Effective mass along ∇x from the ground state's density, in a simple cubic lattice with space group P4₂32

In the infinite continuum, H = −∇² + (∇²√ρ)/√ρ has ground state √ρ, where

ρ = 1 − 0.15 C₁ − 0.9 C₂ + 0.15 C₃
C₁ = cos(x + y) + cos(x − y) + cyclic
C₂ = sin x sin y sin z
C₃ = cos 2x cos y − cos 2x cos z + cyclic

For small k along ∇x the lowest band is φ|k|². Bound φ = m/m*, which is also a mean-field condensate's superfluid fraction at this density. “+ cyclic” adds the two images, under x → y → z → x, of all the terms before it in its sum.

Bounds are rounded outwards (lower ones down, upper ones up). Percentages come from the printed numbers.

For periodic u, the state √ρ exp(iκ(x + u)) has energy κ²J, where J = ⟨ρ|∇(x + u)|²⟩ is a mean over the cell. The best u is exact to order κ², so φ = min J. Subdividing the cell proves 0.09 ≤ ρ ≤ 1.91, so φ ≥ 0.09. By Cauchy–Schwarz, any conserved current also gives a lower bound. A uniform one gives φ ≥ 1/⟨1/ρ⟩ ≥ 0.71, and straight streamlines (Leggett) the mean of each line's harmonic mean, φ ≥ 0.79. At fixed x, ρ averages to 1, so no u(x) improves on φ ≤ 1.

Any u has a residual r = ∇·ρ∇(x + u), and correcting it would lower J by exactly ⟨r (−∇·ρ∇)⁻¹ r⟩. Replacing ρ there by its extremes puts the minimum between J − R/0.09 and J − R/1.91, where R = ⟨r (−∇²)⁻¹ r⟩. These 32 waves are needed, with −∇²f = tf:

wave | t | mean square
f₁ = sin x cos y + sin x cos z | 2 | 1/2
f₂ = cos x sin y sin z | 3 | 1/8
f₃ = sin 2x cos y − sin 2x cos z | 5 | 1/2
f₄ = sin x cos 2y − sin x cos 2z | 5 | 1/2
f₅ = sin 2x | 4 | 1/2
f₆ = sin 2y sin z + sin y sin 2z | 5 | 1/2
f₇ = sin 2x cos y cos z | 6 | 1/8
f₈ = cos x sin 2y sin z − cos x sin y sin 2z | 6 | 1/4
f₉ = sin x cos 2y cos z + sin x cos y cos 2z | 6 | 1/4
f₁₀ = sin 2x cos 2y + sin 2x cos 2z | 8 | 1/2
f₁₁ = cos 2x sin 2y sin z + cos 2x sin y sin 2z | 9 | 1/4
f₁₂ = sin 2x cos 2y cos z − sin 2x cos y cos 2z | 9 | 1/4
f₁₃ = cos x sin 2y sin 2z | 9 | 1/8
f₁₄ = sin 3x cos y + sin 3x cos z | 10 | 1/2
f₁₅ = sin x cos 3y + sin x cos 3z | 10 | 1/2
f₁₆ = sin 3y sin z − sin y sin 3z | 10 | 1/2
f₁₇ = sin x cos 3y cos z − sin x cos y cos 3z | 11 | 1/4
f₁₈ = sin 2x cos 2y cos 2z | 12 | 1/8
f₁₉ = sin 3x cos 2y − sin 3x cos 2z | 13 | 1/2
f₂₀ = sin 2x cos 3y − sin 2x cos 3z | 13 | 1/2
f₂₁ = cos 3x sin 2y sin z − cos 3x sin y sin 2z | 14 | 1/4
f₂₂ = sin 3x cos 2y cos z + sin 3x cos y cos 2z | 14 | 1/4
f₂₃ = cos 2x sin 3y sin z − cos 2x sin y sin 3z | 14 | 1/4
f₂₄ = sin 2x cos 3y cos z + sin 2x cos y cos 3z | 14 | 1/4
f₂₅ = cos x sin 3y sin 2z − cos x sin 2y sin 3z | 14 | 1/4
f₂₆ = sin x cos 3y cos 2z + sin x cos 2y cos 3z | 14 | 1/4
f₂₇ = sin 4x | 16 | 1/2
f₂₈ = sin 4x cos y cos z | 18 | 1/8
f₂₉ = sin 3x cos 3y + sin 3x cos 3z | 18 | 1/2
f₃₀ = sin x cos 4y cos z + sin x cos y cos 4z | 18 | 1/4
f₃₁ = sin 4x cos 2y + sin 4x cos 2z | 20 | 1/2
f₃₂ = sin 2x cos 4y + sin 2x cos 4z | 20 | 1/2

∇x·∇C₁ = −2 f₁, ∇x·∇C₂ = f₂ and ∇x·∇C₃ = −2 f₃ + f₄. So u = 0 has r = 0.3 f₁ − 0.9 f₂ − 0.3 f₃ + 0.15 f₄ and R = 0.3²×(1/2)/2 + 0.9²×(1/8)/3 + 0.3²×(1/2)/5 + 0.15²×(1/2)/5 ≈ 0.06750, giving 0.250 ≤ φ ≤ 0.965, which gains nothing from below. Next vary u in f₁, f₂, f₃ and f₄.

−∇·(C₁∇f₁) = f₁ + 2 f₅ + 6 f₇ + 3 f₉ + 2 f₁₀
−∇·(C₂∇f₁) = (1/2) f₆ − f₁₁
−∇·(C₃∇f₁) = −(1/4) f₃ + (1/4) f₄ − (3/2) f₁₂ + 2 f₁₇ + (5/4) f₁₉ − (5/4) f₂₀
−∇·(C₁∇f₂) = (3/2) f₆ + (5/2) f₁₁ + (5/2) f₁₃
−∇·(C₂∇f₂) = (1/4) f₅ − (1/2) f₁₀ + (3/4) f₁₈
−∇·(C₃∇f₂) = f₈ − f₁₆ + (3/2) f₂₁ − (3/2) f₂₃ + (3/2) f₂₅
−∇·(C₁∇f₃) = −4 f₃ + 2 f₄ + 6 f₁₂ + 4 f₁₉
−∇·(C₂∇f₃) = f₈ − 2 f₂₁
−∇·(C₃∇f₃) = −(1/4) f₁ + 3 f₇ + (3/2) f₉ − 2 f₁₀ − (5/4) f₁₄ − (5/4) f₁₅ − 6 f₁₈ + (7/2) f₂₂ + (7/2) f₂₄ + 4 f₂₇ − 9 f₂₈ − (9/4) f₂₉ + (5/2) f₃₁
−∇·(C₁∇f₄) = 2 f₃ + 6 f₁₂ + 7 f₁₇ + 4 f₂₀
−∇·(C₂∇f₄) = (3/2) f₁₆ − 2 f₂₃
−∇·(C₃∇f₄) = (1/4) f₁ − f₅ + (5/4) f₁₄ − (5/4) f₁₅ + 6 f₁₈ − (7/2) f₂₂ − (7/2) f₂₆ + (9/4) f₂₉ + (9/2) f₃₀ − (5/2) f₃₂

With coefficients c₁, c₂, c₃ and c₄, J = 1 − 0.3 c₁ + 0.225 c₂ + 0.3 c₃ − 0.15 c₄ + 0.925 c₁² − 0.0375 c₁c₃ + 0.0375 c₁c₄ + 0.375 c₂² + 2.8 c₃² − 0.3 c₃c₄ + 2.5 c₄². Near its minimum, u = 0.16 f₁ − 0.3 f₂ − 0.05 f₃ + 0.03 f₄ has J ≈ 0.9326 and
r = 0.001 f₁ − 0.005 f₃ − 0.021 f₄ − 0.015 f₅ + 0.0045 f₆ + 0.1665 f₇ + 0.08325 f₉ + 0.168 f₁₀ − 0.2565 f₁₁ + 0.018 f₁₂ − 0.1125 f₁₃ − 0.015 f₁₄ − 0.00375 f₁₅ − 0.0045 f₁₆ − 0.0165 f₁₇ − 0.2745 f₁₈ − 0.06 f₁₉ + 0.048 f₂₀ + 0.1575 f₂₁ + 0.042 f₂₂ − 0.1215 f₂₃ + 0.02625 f₂₄ + 0.0675 f₂₅ + 0.01575 f₂₆ + 0.03 f₂₇ − 0.0675 f₂₈ − 0.027 f₂₉ − 0.02025 f₃₀ + 0.01875 f₃₁ + 0.01125 f₃₂.
Then R ≈ 0.00668 (its largest parts being 27% from f₁₁, 26% from f₁₀ and 12% from f₁₈), so 0.858 ≤ φ ≤ 0.930. The best u has the symmetry of ∇x·∇ρ, and all such waves up to a cutoff give:

symmetrized waves in u | J ≤ | φ ≥ | φ ≤ | width/(1 − φ) | time
6 with t ≤ 5 | 0.933 | 0.859 | 0.930 | 93% | 1 ms
16 with t ≤ 10 | 0.927 | 0.898 | 0.926 | 37% | 1 ms
36 with t ≤ 17 | 0.9246 | 0.9158 | 0.9242 | 11% | 1 ms
83 with t ≤ 29 | 0.9236 | 0.9221 | 0.9235 | 1.8% | 6 ms
183 with t ≤ 50 | 0.92339 | 0.92313 | 0.92338 | 0.33% | 9 ms
405 with t ≤ 85 | 0.923353 | 0.923325 | 0.923352 | 0.035% | 24 ms

So 1.083010 ≤ m*/m ≤ 1.083043. Second order in ρ − 1 gives 1 − 0.06750, which is provably too high, by about 12% of 1 − φ.

Changing the modulation gives:

ρ | second order | certified φ
1 − 0.075 C₁ − 0.45 C₂ + 0.075 C₃ | 0.9831 | [0.9827, 0.9828]
1 + 0.075 C₁ + 0.45 C₂ − 0.075 C₃ | 0.9831 | [0.9825, 0.9826]
1 − 0.9 C₂ + 0.15 C₃ | 0.9550 | [0.9506, 0.9507]
1 − 0.15 C₁ + 0.15 C₃ | 0.9663 | [0.9639, 0.9640]
1 − 0.15 C₁ − 0.9 C₂ | 0.9438 | [0.9340, 0.9342]